Ground-state conditions that use the Hamiltonian: 5 electrons in 5 orbitals of Cr(O)H with its Cr–H bond stretched to 1.90 Å

Cr(O)H, linear at the metal, with its Cr–H bond stretched from 1.65 to 1.90 Å. It lies along z. Bond lengths in Å: Cr–O 1.61. We keep 5 electrons in 5 localized ROHF/def2-SVP orbitals of the doublet, and freeze the other 28. Filled in the mean field: 1 = πx(Cr–O), 2 = σ(Cr–H). Half filled: 3 = dx²−y²(Cr). Empty: 4 = sd(Cr), 5 = πx*(Cr–O).

H = Σ h_pq E_pq + ½ Σ (pq|rs)(E_pq E_rs − δ_qr E_ps), where E_pq = a_p†a_q + b_p†b_q, and a and b annihilate up and down electrons. Our bounds are for this finite model, defined by these rounded integrals, with h_pq = h_qp, (pq|rs) = (qp|rs) = (rs|pq) and all others zero. All energies are in millihartree.
h11 = −1826, h22 = −1579, h33 = −1868, h44 = −1516, h55 = −1856, h15 = −103, h24 = 78, h34 = −5
(11|11) = 627, (11|22) = 181, (11|33) = 353, (11|44) = 304, (11|55) = 426, (22|22) = 506, (22|33) = 297, (22|44) = 264, (22|55) = 292, (33|33) = 807, (33|44) = 432, (33|55) = 666, (44|44) = 327, (44|55) = 409, (55|55) = 663
(12|12) = 1, (13|13) = 4, (14|14) = 8, (15|15) = 105, (23|23) = 1, (24|24) = 20, (25|25) = 6, (34|34) = 16, (35|35) = 26, (45|45) = 8
(11|15) = −113, (11|24) = −4, (11|34) = 3, (22|15) = 45, (22|24) = −60, (33|15) = 132, (33|24) = −9, (44|15) = 45, (44|24) = −6, (55|15) = 91, (55|24) = −14, (55|34) = 8
(12|25) = 1, (12|35) = 1, (13|14) = 2, (13|25) = 1, (13|35) = 9, (14|35) = 1, (14|45) = 2, (15|24) = −2, (15|34) = 3, (25|35) = 3, (25|45) = 1, (35|45) = −2

We want to raise a lower bound on the energy E of the lowest doublet by using that it is an eigenstate, and not just any state. The variational 2-RDM (two-electron reduced density matrix) lower bound, or bootstrap, is a semidefinite program. Its unknowns are the one- and two-body moments (expectation values), and it minimizes ⟨H⟩ under conditions that the true state meets. The moments that it finds, the minimizer, need not be those of any state. They can be taken real, and averaged over spin rotations and the changes of orbitals' signs that leave H unchanged. For an open shell, averaging over rotations makes the program smaller but the bound weaker. We start with the sum rules ⟨N⟩ = 5, ⟨E_pq N⟩ = 5⟨E_pq⟩ and ⟨S²⟩ = ¾, and with ⟨O†O⟩ ≥ 0 for every O that removes two electrons (the P condition), adds two (Q) or moves one (G). We first tried the removal and attachment conditions below on top of P, Q and G, with thresholds just under the exact ones, and together they closed 42% of the gap. At each step we try further conditions, going on to larger ones, up to a limit, if none gains much. We shortlist them by their results, and from that list keep the cheapest that gains at least half as much as the best.

For orbital 1, say, n1 = E11, m1 = 2 − n1, q1 = n1 − 1, S1 is its spin, and z1, s1 and d1 project on zero, single and double occupation. A configuration lists the number of electrons in each orbital. The upper bound comes from a trial state, here the lowest doublet eigenvector, at −5543.020. Its main configurations, with their weights rounded down, are 22100 96.9%, 02102 1.6%, 12101 1.2%, 20120 0.08%, 12011 0.02%. Numbers are computed in floating point unless they are called proved. Proved bounds are rounded outwards. Unproved energies and gains can be off by 1 in their last digit, as we round them so that they add up. Working uses the printed numbers, an expectation value given without working uses the unrounded moments, and a 0 may be a small number rounded.

Erdahl's T1 condition is ⟨O†O + OO†⟩ ≥ 0 for any sum O of products of three annihilators. The three-body terms cancel.
If O takes the state into sectors whose energies are all at least E + Δ, then ⟨O†[H, O]⟩ ≥ Δ⟨O†O⟩. With O a combination of single annihilators (removal) or creators (attachment), this is a matrix condition on the two-body moments, as in the extended Koopmans theorem.

We need proved thresholds Δ. The trial state proves E ≤ −5543.020, and P, Q, G and all of T1 prove these bounds on the neighbouring sectors, all rounded outwards.
Removing an electron gives a singlet, at least −5174.291, or a triplet, at least −5173.251. So removal energies are at least −5174.291 − (−5543.020) ≥ 368.
Adding an electron gives a singlet, at least −5502.456, or a triplet, at least −5533.148. So attachment energies are at least −5533.148 − (−5543.020) ≥ 9.

Step 1. P, Q and G give −5547.981, which leaves a gap of 4.961. We show a few of the moments, rounded, in units of 10⁻⁴. We mostly pick ones that differ a lot from the trial state's, or that a test below depends on.
moment | meaning | trial state | minimizer
n4 | electrons in sd(Cr) | 27 | 318
q3 | excess electrons in dx²−y²(Cr) | −5 | −274
z1 | πx(Cr–O) empty | 164 | 285
n4n5 | electrons in sd(Cr) times electrons in πx*(Cr–O) | 7 | 602
S1·S5 | spin correlation of πx(Cr–O) and πx*(Cr–O) | −57 | −103
E51 | an electron from πx(Cr–O) to πx*(Cr–O) | 1121 | 1372
E51² | a pair from πx(Cr–O) to πx*(Cr–O) | −2511 | −3277
Against the trial state, the minimizer changes the terms of H that move no electrons by +7.86. Among the others, it saves most on moving a pair from πx(Cr–O) to πx*(Cr–O) (−8.04), then an electron from πx(Cr–O) to πx*(Cr–O) (−4.08).

The largest Δ at which each condition holds in the trial state is 390 for removal and 30 for attachment, and in the minimizer 255 and 30. That leaves out the eigenvectors of the right-hand side's matrix with eigenvalues under 0.0001.

At each step we search separately for broken removal and attachment inequalities, and reserve up to two numbered tests for them in this step, and up to one in each later step, even if other kinds of test promise more. To find the other numbered tests, we scan thousands of simple inequalities at the minimizer, and pick a few that it breaks, favouring short ones with a large estimated gain. For contrast, we sometimes add one that it meets.

(1) This tests the energy of removing an electron from sd(Cr), with O = b4. We write out the commutator's largest terms, with the moments as plain numbers, and add the others last.
⟨O†[H, O]⟩ = ⟨−202.5 n4n5 + 150 m1n4 − 212 q3n4 + 127 m2n4 − 327 d4 − 10 E42² − 8 n4 + …⟩ = −202.5(0.0602) + 150(0.0607) − 212(−0.0279) + 127(0.0085) − 327(0.0026) − 10(−0.0785) − 8(0.0318) + 0.48 ≈ 4.07
⟨O†O⟩ = ⟨½ n4⟩ = 0.0159
With Δ = 368, ⟨O†[H, O]⟩ − Δ⟨O†O⟩ = 4.07 − 368(0.0159) ≈ −1.78, which is impossible. The trial state gives 0.49. Mixing in 1.78/2.27 ≈ 78% of the trial state would repair it, so alone it can close at most that much of the gap.

(2) The spin of πx(Cr–O) can't pair fully with dx²−y²(Cr) and πx*(Cr–O) at once. They have spin j ≤ 1, and its product with a spin ½ is at least −(j + 1)/2. So S1·(S3 + S5) ≥ −s1.
⟨s1 + S1·S3 + S1·S5⟩ = 172 + (−91) + (−103) = −22, which is impossible. The trial state gives 1.4.

T2 is like T1, but for products of a creator followed by two annihilators. Braces limit O to some orbitals. Three sets in braces give the orbitals for each of O's three factors. Doublet or quartet limits O to that spin.
A condition's cost is its number of Lagrange multipliers: one for an equation or inequality, and r(r + 1)/2 for each spin block with r rows, which makes 1000 for P, Q and G. Its least eigenvalue is that of its matrix at the current minimizer, in the moments' units, with a row for each distinct product of operators. Its gain is the rise in the bound when we add it and solve again.
To search for good orbitals for a type of condition, we estimate the gains of many choices, solve with up to three of the most promising, and list the best. Other candidates may just take the orbitals of a numbered test. In all we solve with 9 conditions, and list 7.
condition | cost | least eigenvalue | gain
(1) alone | 1 | – | 1.687
(2) alone | 1 | – | 0.119
attachment energies ≥ 9 | 15 | – | 0.000
removal energies ≥ 368 | 15 | – | 2.018
doublet T2 on {2,4}†{5}{1,5} | 21 | −43 | 0.284
(2) for every choice of orbitals | 30 | – | 0.119
T1 on {1,4,5} | 37 | −134 | 1.797
We keep (1) alone, and the gap falls to 3.274.

Step 2.
moment | meaning | trial state | minimizer
q3 | excess electrons in dx²−y²(Cr) | −5 | −122
s3 | dx²−y²(Cr) singly occupied | 9995 | 9877
m1n4 | holes in πx(Cr–O) times electrons in sd(Cr) | 10 | 270
n4n5 | electrons in sd(Cr) times electrons in πx*(Cr–O) | 7 | 247
E51² | a pair from πx(Cr–O) to πx*(Cr–O) | −2511 | −2770

(3) This tests the energy of removing an electron from σ(Cr–H) and sd(Cr), with O = b2 + 16 b4.
⟨O†[H, O]⟩ = ⟨−51724 n4n5 + 38368 m1n4 − 54200 q3n4 − 83616 d4 + 399.5 + 32375 m2n4 − 2042 E42² + …⟩ = −51724(0.0247) + 38368(0.027) − 54200(−0.0138) − 83616(0.0063) + 399.5 + 32375(0.0107) − 2042(−0.0994) + 140.92 ≈ 1069.34
⟨O†O⟩ = ⟨1 − ½ m2 + 128 n4 + 16 E42⟩ = 3.0813
With Δ = 368, ⟨O†[H, O]⟩ − Δ⟨O†O⟩ = 1069.34 − 368(3.0813) ≈ −64.58, which is impossible. The trial state gives 88.75. So alone it can close at most 64.58/153.33 ≈ 42% of the gap.

(4) An odd number of electrons in πx(Cr–O), σ(Cr–H) and sd(Cr) leaves a net spin. With Y = m1 + m2 − n4 − 1 and T = S1 − S2 − S4, Y + 2Tz is odd, so its square is at least 1, and averaging over rotations gives 3Y² + 4T² ≥ 3.
⟨Y²⟩ = ⟨1 − m1 − m2 + 3 n4 + 2 z1 + 2 z2 + 2 d4 + 2 m1m2 − 2 m1n4 − 2 m2n4⟩ = 10000 − 531 − 55 + 3(142) + 2(207) + 2(25) + 2(63) + 2(6) − 2(270) − 2(107) = 9688
⟨T²⟩ = ⟨¾ s1 + ¾ s2 + ¾ s4 − 2 S1·S2 − 2 S1·S4 + 2 S2·S4⟩ = ¾(118) + ¾(5) + ¾(16) − 2(0) − 2(2) + 2(−3) ≈ 94
⟨3Y² + 4T² − 3⟩ = 3(9688) + 4(94) − 30000 = −560, which is impossible. The trial state gives 31.

The stability condition is ⟨[O†, [H, O]]⟩ ≥ 0 for every combination O of the E_pq, which keeps N and S and so can't lower the energy.
We solve with 9 conditions, and list 7.
condition | cost | least eigenvalue | gain
(3) alone | 1 | – | 0.290
doublet T2 on {3}†{1}{5} | 3 | −38 | 0.204
attachment energies ≥ 9 | 15 | – | 0.005
removal energies ≥ 368 | 15 | – | 0.331
(4) for every choice of orbitals | 30 | – | 0.422
T1 on {1,4,5} | 37 | −55 | 0.750
stability condition | 325 | – | 0.000
We keep (4) for every choice of orbitals, and the gap falls to 2.852.

Step 3.
moment | meaning | trial state | minimizer
d5 | πx*(Cr–O) doubly occupied | 164 | 204
q3 | excess electrons in dx²−y²(Cr) | −5 | −118
s3 | dx²−y²(Cr) singly occupied | 9995 | 9881
S3·S5 | spin correlation of dx²−y²(Cr) and πx*(Cr–O) | 31 | 70
E51² | a pair from πx(Cr–O) to πx*(Cr–O) | −2511 | −2711

(5) The spin of dx²−y²(Cr) can couple to πx*(Cr–O) only while that holds one electron, and S3·S5 is −¾ in a singlet and ¼ in a triplet. So S3·S5 ≤ ¼ s5.
⟨¼ s5 − S3·S5⟩ = ¼(128) − 70 = −38, which is impossible. The trial state gives 1.3.

(6) Let T = S1 + S2 + S5, the spin of πx(Cr–O), σ(Cr–H) and πx*(Cr–O), and X = s1 − s2 − s5. If just 1 is singly occupied, X = 1 and a spin is left over, so T² ≥ ¾. Otherwise X ≤ 0. So T² ≥ ¾X.
⟨T² − ¾X⟩ = ⟨(3/2) s2 + (3/2) s5 + 2 S1·S2 + 2 S1·S5 + 2 S2·S5⟩ = (3/2)(5) + (3/2)(128) + 2(0) + 2(−76) + 2(1) = 49.5, so it holds. The trial state gives 82.

T2′ extends T2 by letting each of its two squares add its own single annihilators, on any of the same orbitals, to O.
We solve with 16 conditions, and list 9.
condition | cost | least eigenvalue | gain
(6) alone | 1 | – | 0.000
T1 on {1,2} | 3 | 9661 | 0.000
doublet T2 on {3,4}†{1}{5} | 10 | −59 | 0.289
attachment energies ≥ 9 | 15 | – | 0.000
removal energies ≥ 368 | 15 | – | 0.284
(5) for every choice of orbitals | 20 | – | 0.212
T2′ on {3,5} | 81 | −31 | 0.090
T1 on {1,3,4,5} | 220 | −63 | 1.123
T2′ on {1,3}†{1,3}{1,5} | 231 | −36 | 0.791
We keep T1 on {1,3,4,5}, and the gap falls to 1.729.

Step 4.
moment | meaning | trial state | minimizer
n4 | electrons in sd(Cr) | 27 | 218
q3 | excess electrons in dx²−y²(Cr) | −5 | −148
z2 | σ(Cr–H) empty | 10 | 33
S4·S5 | spin correlation of sd(Cr) and πx*(Cr–O) | 0 | 14
E42² | a pair from σ(Cr–H) to sd(Cr) | −608 | −1123
Against the trial state, the minimizer changes the terms of H that move no electrons by +1.23. Among the others, it saves most on moving a pair from σ(Cr–H) to sd(Cr) (−1.03), then a pair from πx(Cr–O) to πx*(Cr–O) (−0.63), then an electron from πx(Cr–O) to πx*(Cr–O) (−0.53).

(7) This tests the energy of adding an electron to σ(Cr–H), with O = a2†.
⟨O†[H, O]⟩ = ⟨127 m2n4 − 506 z2 − 207.75 m2 − 10 E42² + 144.5 m2n5 + 148.25 m2q3 − 90 E42m2 + …⟩ = 127(0.0144) − 506(0.0033) − 207.75(0.0076) − 10(−0.1123) + 144.5(0.0053) + 148.25(−0.0051) − 90(−0.0022) + 0.05 ≈ −0.04
⟨O†O⟩ = ⟨½ m2⟩ = 0.0038
With Δ = 9, ⟨O†[H, O]⟩ − Δ⟨O†O⟩ = −0.04 − 9(0.0038) ≈ −0.07, which is impossible. The trial state gives 0.32. So alone it can close at most 0.07/0.39 ≈ 18% of the gap.

(8) Let T = S2 + S4, the spin of σ(Cr–H) and sd(Cr), and R = S − T. They must couple to spin ½, so T·S = ½(S² + T² − R²) is 0 if T² = 0, and otherwise has these ranges: T² = ¾, −¼ to ¾; T² = 2, −½ to 1. So T² − T·S ≥ 0.
⟨T·R⟩ = ⟨S1·S2 + S2·S3 + S2·S5 + S1·S4 + S3·S4 + S4·S5⟩ = 0 + (−6) + 5 + 7 + 4 + 14 = 24
With T·S = T² + T·R, ⟨T² − T·S⟩ = ⟨−T·R⟩ = −24, which is impossible. The trial state gives 0.1.

We solve with 16 conditions, and list 11.
condition | cost | least eigenvalue | gain
(7) alone | 1 | – | 0.005
(8) for every choice of orbitals | 10 | – | 0.105
removal energies ≥ 368 | 15 | – | 0.250
attachment energies ≥ 9 | 15 | – | 0.006
doublet T2 on {1,4}†{5}{1,4,5} | 55 | −9.7 | 0.025
quartet T2 on {1,2,5}†{1,3,5}{2,3,5} | 171 | −10 | 0.069
T1 on {1,2,4,5} | 220 | −11 | 0.130
T2′ on {1,3}†{1,3}{1,5} | 231 | −23 | 0.384
T2 on {1,3,5}†{1,5}{1,3,5} | 345 | −69 | 0.958
T1 on {1,3,4}{2,4,5}{1,2,4,5} | 616 | −17 | 0.238
all of T1 | 875 | −17 | 0.249
We keep T2 on {1,3,5}†{1,5}{1,3,5}, and the gap falls to 0.771.

Step 5. The unit is now 10⁻⁵.
moment | meaning | trial state | minimizer
q3 | excess electrons in dx²−y²(Cr) | −52 | −651
s3 | dx²−y²(Cr) singly occupied | 99946 | 99348
S1·S4 | spin correlation of πx(Cr–O) and sd(Cr) | 3 | 60
S4·S5 | spin correlation of sd(Cr) and πx*(Cr–O) | −3 | 54
E51 | an electron from πx(Cr–O) to πx*(Cr–O) | 11214 | 11456

(9) While sd(Cr) holds one electron, the other orbitals have spin 0 or 1, to make ½ in all. Then S4·S = ½(S² + S4² − (S − S4)²) is ¾ or −¼. So S4·S ≤ ¾ s4.
⟨S4·S⟩ = ⟨¾ s4 + S1·S4 + S2·S4 + S3·S4 + S4·S5⟩ = ¾(389) + 60 + (−46) + 35 + 54 ≈ 395
⟨¾ s4 − S4·S⟩ = ¾(389) − 395 ≈ −103, which is impossible. The trial state gives 17.4.

We can ask that a few orbitals have a positive reduced density matrix, with only the electron numbers and spins that the other orbitals can complete. Its higher moments are new unknowns, shared with any other condition on those orbitals. A density matrix has a row for each allowed state. Higher moments are chosen to make the least eigenvalue as large as possible, even where kept conditions share them.
We solve with 10 conditions, and list 7.
condition | cost | least eigenvalue | gain
(9) for every choice of orbitals | 5 | – | 0.011
attachment energies ≥ 9 | 15 | – | 0.000
removal energies ≥ 368 | 15 | – | 0.000
density matrices of {1,3,5}, {1,4,5}, {2,3,4} and {2,4,5} | 412 | −12 | 0.615
T2′ on {1,3,5}†{1,5}{3,5} | 423 | −151 | 0.353
all of T1 | 875 | −146 | 0.145
doublet T2 on {1,4,5}†{2,4}{1,2,3,4,5} | 1176 | −117 | 0.040
The last addition has cut the gain of removal energies ≥ 368 from 0.250 to 0.000. We keep the density matrices of {1,3,5}, {1,4,5}, {2,3,4} and {2,4,5}, and the gap falls to 0.156.

How much does the threshold matter? The least removal energy, from the sectors' lowest eigenvalues, is 375.6. We impose the removal condition with several thresholds, valid or not.
Δ | bound at the start | with our other additions
168 | −5547.981 | −5543.176
368 | −5545.963 | −5543.176
394 | −5545.498 | −5543.148
419 | −5537.903 | −5536.677
489 | over 100 above the trial state | over 100 above the trial state
From Δ = 419 on, a result lies above the trial state's −5543.020. So a threshold that is only guessed can give a false bound.

Our five additions cost 1008. Leaving out each addition in turn would lose 0.000, 0.000, 0.032, 0.000 and 0.615. So T2 on {1,3,5}†{1,5}{1,3,5}, for one, could now be dropped. For comparison, P, Q and G leave 4.961 alone, or 0.040 with all of T2′.

For the member of the multiplet with Sz = S, which S₊ annihilates, instead of the average over rotations, P, Q and G alone would cost 2795 and leave an energy gap of 3.724.

For the conditions that we kept, the Lagrange multipliers write H as a constant plus terms with nonnegative expectation values (a sum-of-squares certificate, too long to print). Rounding them and the trial state, checking in exact arithmetic and rounding the result outwards proves −5543.177 ≤ E ≤ −5543.020.
Evaluating the certificate in the trial state shows where the remaining gap is, rounded so as to add up: 0.006 in P, 0.017 in Q, 0.067 in G, 0.011 in T1 on {1,3,4,5} and 0.055 in the density matrices of {1,3,5}, {1,4,5}, {2,3,4} and {2,4,5}. The other conditions have under 0.001 each.